The second electron miniband of an InGaAs-based superlattice with two layers in 7.8 nm

At zero in-plane momentum, an electron's envelope u(z) has H = −(d/dz) p (d/dz) + V, with p = (38.1/m) meV nm² for a relative mass m. These model layers repeat without end:

layer | material | d (nm) | V (meV) | m
1 | In0.52Al0.48As | 0.8 | 520 | 0.075
2 | In0.53Ga0.47As | 7 | 0 | 0.043

Enclose miniband 2 for all Bloch vectors, in meV.

All bounds are rounded outwards (lower ones down, upper ones up). Widths, gaps and percentages come from the printed bounds.

A free (Neumann) cut lets u jump, so it can only lower the levels. A hard (Dirichlet) one forces u = 0, and can only raise them. Neither leaves any dependence on the Bloch vector. Cutting all two interfaces leaves boxes with levels V + p(jπ/d)², from j = 0 if free and j = 1 if hard. Here p ≈ 508.0, 886.0 and pπ²/d² ≈ 7834, 178.5. Rounded outwards, the free levels start 0, 178, 520 and the hard ones 179, 714, 1607.

Each level is certified by a count. A layer's solution with end values u and w gives ⟨H − E⟩ = a(u² + w²) − 2buw, where q = √(|E − V|/p), a = pq cot qd and b = pq/sin qd (hyperbolic if E < V). Adding these forms gives an exact Schur complement, a cyclic matrix in which neighbouring interfaces couple by −b (the last by +b if u is antiperiodic). So the levels below E number Σ ⌊qd/π⌋, over layers with E > V, plus that matrix's negative pivots (Wittrick–Williams).

By Floquet theory the bottom of miniband 2 is the second antiperiodic level. At E = 236.2, with p and q unrounded in the later columns:

layer | E − V | q | qd | a | b
1 | −283.8 | 0.7474 | 0.598 | 708.94 | 598.68
2 | 236.2 | 0.5163 | 3.614 | 894.86 | −1005.02

From the interface before layer 1, the diagonal is 1603.80, 1603.80 and the corner entry −1603.70. These rounded entries have pivots 1604, 0.20, of the same signs as the exact ones, so the count is 1 + 0 = 1 and the bottom is above 236.2.

The top of miniband 2 is the second periodic level. At E = 510:

layer | E − V | q | qd | a | b
1 | −10 | 0.1403 | 0.112 | 637.66 | 633.67
2 | 510 | 0.7587 | 5.311 | −458.26 | −813.57

From the interface before layer 1, the diagonal is 179.40, 179.40 and the corner entry 179.90. These rounded entries have pivots 179, −1.0, of the same signs as the exact ones, so the count is 1 + 1 = 2 and the top is below 510.

Bisecting on the same count gives the levels for each choice of cut:

cut at | bottom ≥ | top ≤ | excess over the last row's width | time
every interface | 178 | 714 | 96% | –
middle of layer 1 only | 236.23 | 509.95 | none to these digits | 29 ms on average
middle of layer 2 only | 126 | 510 | 40% | –
no cut | 236.23 | 509.95 | – | 27 ms

With no cut, the bottom is also at most 236.24 and the top at least 509.94, so the width lies in [273.70, 273.72]. Miniband 1 ends in [126.54, 126.55], so the gap below lies in [109.68, 109.70]. Miniband 3 starts in [676.98, 676.99], so the gap above lies in [167.03, 167.05].